When does a Dirac level dive? Critical couplings of the softened Coulomb field r/(r² + 0.0016) in two dimensions

In the continuum in two dimensions (ħ = c = 1, unit mass), the radial Dirac equations are G′ + κG/r = (1 + E − V)F and F′ − κF/r = (1 − E + V)G. Here V = −ζf, with f = r/(r² + 0.0016). For κ = −1/2, 1/2 and −3/2, bound the ζ at which the lowest level reaches the lower continuum, E = −1. Errors are relative to that ζ.

Bounds are rounded outwards (lower ones down, upper ones up). Errors come from the printed numbers.

At E = −1, eliminating F leaves the form ∫[(G′ + κG/r)²/(ζf) + (2 − ζf)G²] dr, which is positive until the level dives. Completing the square with any y(r) gives ζ ≥ inf L, where L = (2 + y′ − 2κy/r)/((1 + y²)f). Setting the form to zero for a trial G, with averages in G², gives ζ ≤ (1 + √(1 + PK))/P, with P = ⟨f⟩ and K = ⟨(G′/G + κ/r)²/f⟩. From a simple start, and with coefficients from convex optimization, each step adds the term that does best and can be rounded and proved in interval arithmetic, with near ties going to the shorter formula. A few of the others, picked by rank, are compared with it, using unrounded and uncertified optima. The tables give L at a few radii, the lower bound's error, and the time to round and prove it. Errors are measured from the middle of a validated node count's interval.

Take κ = −1/2.
1. With y = 0.8, L = (2 + 0.8/r)/(1.64f) ≥ 0.7, tightest at r ≈ 0.11.
2. Adding ln(1 + 10r) removes 84% of the error. That gain would be 90% as large with r/(0.5 + r) and 44% with r/(0.0004 + r²). The constant drops out. With y = 0.795 ln(1 + 10r), y′ + y/r = 0.795(ln(1 + 10r)/r + 10/(1 + 10r)) and L ≥ 1, tightest at r ≈ 0.067 and 0.97.
3. Adding r e^(−50r) removes 51% of the error. That gain would be 79% as large with r/√(0.01 + r²) and under 1% with a constant. With y = 0.772 ln(1 + 10r) − 8.7r e^(−50r), y′ + y/r = 0.772(ln(1 + 10r)/r + 10/(1 + 10r)) + 87(5r − 0.2)e^(−50r) and L ≥ 1.028, tightest at r ≈ 0.081 and 0.88.
4. Adding r e^(−100r) removes 37% of the error. That gain would be 81% as large with e^(−50r) and 56% with r/(0.1 + r). With y = 0.764 ln(1 + 10r) − 13.3r e^(−50r) + 6r e^(−100r), y′ + y/r = 0.764(ln(1 + 10r)/r + 10/(1 + 10r)) + (665r − 26.6)e^(−50r) + (12 − 600r)e^(−100r) and L ≥ 1.038, tightest at r ≈ 0.018, 0.095 and 0.85.
A node count gives 1.0551 < ζ < 1.0552.
step | L(0.02) | L(0.069) | L(0.18) | L(0.45) | L(1) | error | time
1 | 2.56 | 0.76 | 0.74 | 1.04 | 1.71 | 34% | 20 ms
2 | 1.555 | 1.001 | 1.062 | 1.032 | 1.001 | 5.2% | 50 ms
3 | 1.220 | 1.030 | 1.063 | 1.051 | 1.030 | 2.6% | 0.1 s
4 | 1.040 | 1.046 | 1.063 | 1.057 | 1.041 | 1.6% | 0.1 s
G = √r e^(−3.7r) has P ≈ 5.14909 and K = ⟨3.7²/f⟩ = 3.8620896, so ζ ≤ 1.082 (2.5%).

Take κ = 1/2.
1. With y = −0.8, L = (2 + 0.8/r)/(1.64f) ≥ 0.7, tightest at r ≈ 0.11.
2. Adding 1/√r removes 83% of the error. That gain would be 94% as large with 1/(0.02 + r). With y = 1 − 0.614/√r, y′ − y/r = −1/r + 0.921/r^(3/2) and L ≥ 1.26, tightest at r ≈ 0.068 and 0.39.
3. Adding r/(0.0025 + r²) removes 66% of the error. That gain would be 85% as large with 1/(0.05 + r). With y = 1.45 − 1.09/√r + 0.125r/(0.0025 + r²), y′ − y/r = −1.45/r + 1.635/r^(3/2) − 40000r²/(1 + 400r²)² and L ≥ 1.338, tightest at r ≈ 0.041, 0.14 and 0.40.
A node count gives 1.3773 < ζ < 1.3774.
step | L(0.02) | L(0.063) | L(0.15) | L(0.4) | L(1) | error | time
1 | 2.56 | 0.79 | 0.72 | 0.99 | 1.71 | 49% | 10 ms
2 | 2.28 | 1.27 | 1.34 | 1.27 | 1.67 | 8.5% | 60 ms
3 | 1.646 | 1.362 | 1.339 | 1.341 | 1.570 | 2.9% | 0.2 s
G = r^(3/2) e^(−5.8r) has P ≈ 3.62145 and K = ⟨(2/r − 5.8)²/f⟩ = 4.907264, so ζ ≤ 1.473 (6.9%). G = r^(7/2) e^(−17r^(1/3)) has P ≈ 3.46311 and K = ⟨(4/r − 17/(3r^(2/3)))²/f⟩ ≈ 3.95598, so ζ ≤ 1.396 (1.4%).

Take κ = −3/2.
1. With y = 0.9, L = (2 + 2.7/r)/(1.81f) ≥ 1.77, tightest at r ≈ 0.17.
2. Adding 1/(0.2 + r) removes 91% of the error. That gain would be 93% as large with e^(−5r). With y = 1.7 − 0.333/(0.2 + r), y′ + 3y/r = 5.1/r − 1.665(3 + 10r)/(r(1 + 5r)²) and L ≥ 2.011, tightest at r ≈ 0.090 and 0.39.
3. Adding r e^(−50r) removes 44% of the error. That gain would be 73% as large with r/(0.25 + r²). With y = 1.68 − 0.3313/(0.2 + r) − 13r e^(−50r), y′ + 3y/r = 5.04/r − 1.6565(3 + 10r)/(r(1 + 5r)²) + (650r − 52)e^(−50r) and L ≥ 2.022, tightest at r ≈ 0.096 and 0.37.
A node count gives 2.03573 < ζ < 2.03574.
step | L(0.04) | L(0.11) | L(0.22) | L(0.45) | L(1) | error | time
1 | 3.07 | 1.83 | 1.79 | 2.00 | 2.60 | 13% | 10 ms
2 | 2.275 | 2.017 | 2.027 | 2.014 | 2.153 | 1.2% | 60 ms
3 | 2.030 | 2.023 | 2.031 | 2.026 | 2.172 | 0.67% | 0.2 s
G = r^(3/2) e^(−7.7r) has P ≈ 4.63299 and K = ⟨7.7²/f⟩ = 14894033/937500 ≈ 15.8870, so ζ ≤ 2.081 (2.2%). G = r³ e^(−16r^(1/3)) has P ≈ 4.27704 and K = ⟨(1.5/r − 16/(3r^(2/3)))²/f⟩ ≈ 13.7131, so ζ ≤ 2.0396 (0.19%).

The local and trial bounds alone prove that κ = −1/2 dives before κ = 1/2, and prove that κ = 1/2 dives before κ = −3/2.